The order of the low levels of NeBe¹²⁺ at R = 0.3 bohr

Two electrons move in the continuum around fixed nuclei: Ne and Be are a distance R apart, where R = 0.3. In atomic units Ĥ = h₁ + h₂ + 1/r₁₂, with h = −∇²/2 − 10/r_Ne − 4/r_Be. Energies omit the nuclear repulsion, 40/0.3 ≈ 133.333. The point group is C∞v, of whose rotations about the z axis only multiples of 45° are used to sort the states. Levels are numbered 1¹Σ⁺, 2¹Σ⁺, … in each sector. How much of their order can be proved?

Bounds are rounded outwards (lower ones down, upper ones up). Gaps come from the printed numbers.

The states of h below −4.9 are counted by the eigenvalues above 1 of its Birman–Schwinger kernel. Expanding that in 1300 Sturmians, with a bound on the rest, shows that eigenvalue number 31 is at most 0.915, so there are only 30: 10×σ + 6×π + 3×δ + φ. Gaussian orbitals |i⟩ approximate those, and 3×π + 5×σ + δ more allow for correlation. Bounds on their residuals prove h ≥ Σ eᵢ|i⟩⟨i| − 4.9(1 − P), where P projects on all 43. These are the main ones used below, with their radius about the centre of charge, their mean inverse distance from each kind of centre (which shows where they sit) and their e:

orbital | √⟨r²⟩ | ⟨1/r_Ne⟩ | ⟨1/r_Be⟩ | e
1σ | 0.185 | 9.90 | 3.60 | −63.727
2σ | 0.357 | 3.62 | 5.35 | −29.048
1π | 0.449 | 2.93 | 2.48 | −21.476
3σ | 0.583 | 2.77 | 1.78 | −19.108
4σ | 0.90 | 1.56 | 1.89 | −11.845
5σ | 0.75 | 1.72 | 1.81 | −11.503
2π | 0.79 | 1.58 | 1.62 | −11.062
1δ | 0.84 | 1.46 | 1.40 | −10.476
3π | 1.0 | 1.39 | 1.25 | −9.986
6σ | 1.2 | 1.32 | 0.99 | −9.168

Without repulsion a configuration has its bare energy, the sum of its e. A state with an electron outside P is only known to lie above −63.727 − 4.9 = −68.627, a ceiling on every bound from these orbitals. Bazley's projection restores part of the repulsion: by Cauchy–Schwarz, 1/r₁₂ is at least the operator that is (Q r₁₂ Q)⁻¹ on a set Q of configurations and 0 elsewhere, so that replacement lowers every level. Here Q holds all 1849 products, and the true Ĥ in the same space gives upper bounds (11 s). Each gap is relative to the level's distance below the one-electron ion at −63.720.

level | leading configuration (uncertified) | its bare energy | lower | upper | gap
1¹Σ⁺ | (1σ)² over 99% | −63.727 − 63.727 = −127.454 | −121.830 | −121.380 | 0.78%
1³Σ⁺ | 1σ 2σ over 99% | −63.727 − 29.048 = −92.775 | −90.059 | −90.013 | 0.17%
2¹Σ⁺ | 1σ 2σ over 99% | −63.727 − 29.048 = −92.775 | −89.361 | −89.139 | 0.87%
1³Π | 1σ 1π over 99% | −63.727 − 21.476 = −85.203 | −82.698 | −82.659 | 0.21%
1¹Π | 1σ 1π 99% | −63.727 − 21.476 = −85.203 | −82.362 | −82.245 | 0.63%
2³Σ⁺ | 1σ 3σ over 99% | −63.727 − 19.108 = −82.835 | −80.743 | −80.717 | 0.15%
3¹Σ⁺ | 1σ 3σ 99% | −63.727 − 19.108 = −82.835 | −80.414 | −80.313 | 0.61%
3³Σ⁺ | 1σ 4σ 98% | −63.727 − 11.845 = −75.572 | −74.232 | −74.196 | 0.34%
4¹Σ⁺ | 1σ 4σ 98% | −63.727 − 11.845 = −75.572 | −74.127 | −74.048 | 0.76%
4³Σ⁺ | 1σ 5σ 97% | −63.727 − 11.503 = −75.230 | −73.662 | −73.604 | 0.59%
5¹Σ⁺ | 1σ 5σ 98% | −63.727 − 11.503 = −75.230 | −73.630 | −73.554 | 0.77%
2³Π | 1σ 2π 99% | −63.727 − 11.062 = −74.789 | −73.319 | −73.267 | 0.54%
2¹Π | 1σ 2π 98% | −63.727 − 11.062 = −74.789 | −73.299 | −73.236 | 0.66%
1³Δ | 1σ 1δ 99% | −63.727 − 10.476 = −74.203 | −72.824 | −72.778 | 0.51%
1¹Δ | 1σ 1δ 99% | −63.727 − 10.476 = −74.203 | −72.818 | −72.768 | 0.55%
3³Π | 1σ 3π 98% | −63.727 − 9.986 = −73.713 | −72.470 | −72.440 | 0.34%
3¹Π | 1σ 3π 98% | −63.727 − 9.986 = −73.713 | −72.389 | −72.333 | 0.65%
5³Σ⁺ | 1σ 6σ 98% | −63.727 − 9.168 = −72.895 | −71.800 | −71.775 | 0.31%

The same calculation puts every other level at −71.711 or above, so exactly 5·1 + 4·2 + 5·3 + 4·6 = 52 states lie lower, counting each level's spin and spatial degeneracy. The proved order is 1¹Σ⁺ < 1³Σ⁺ < 2¹Σ⁺ < 1³Π < 1¹Π < 2³Σ⁺ < 3¹Σ⁺ < 3³Σ⁺ < 4¹Σ⁺ < {4³Σ⁺, 5¹Σ⁺} < {2³Π, 2¹Π} < {1³Δ, 1¹Δ} < 3³Π < 3¹Π < 5³Σ⁺, with overlapping enclosures in braces.

Separate Temple–Lehmann bounds with correlated Gaussians narrow 1¹Σ⁺ to [−121.39082, −121.390704], 1³Σ⁺ to [−90.018274, −90.017515], 2¹Σ⁺ to [−89.15242, −89.15155], 1³Π to [−82.66334, −82.66195] and 3¹Σ⁺ to [−80.3194, −80.3180].

Where one configuration makes up at least half of both a triplet and a singlet of the same symmetry, the best of these enclosures test Hund's rule. The means are those of the pure configuration in each spin:

configuration | levels | ⟨r₁₂⟩ | ⟨1/r₁₂⟩ | singlet − triplet | lower level
1σ 2σ | 1³Σ⁺, 2¹Σ⁺ | 0.419, 0.370 | 2.78, 3.71 | [0.865095, 0.866724] | triplet
1σ 1π | 1³Π, 1¹Π | 0.461, 0.427 | 2.59, 3.07 | [0.29995, 0.41834] | triplet
1σ 3σ | 2³Σ⁺, 3¹Σ⁺ | 0.550, 0.537 | 2.15, 2.62 | [0.3976, 0.4250] | triplet
1σ 4σ | 3³Σ⁺, 4¹Σ⁺ | 0.876, 0.873 | 1.40, 1.54 | [0.069, 0.184] | triplet
1σ 5σ | 4³Σ⁺, 5¹Σ⁺ | 0.730, 0.727 | 1.66, 1.73 | [−0.026, 0.108] | undecided
1σ 2π | 2³Π, 2¹Π | 0.766, 0.764 | 1.55, 1.59 | [−0.032, 0.083] | undecided
1σ 1δ | 1³Δ, 1¹Δ | 0.804, 0.804 | 1.46, 1.47 | [−0.040, 0.056] | undecided
1σ 3π | 3³Π, 3¹Π | 0.986, 0.981 | 1.29, 1.41 | [0.051, 0.137] | triplet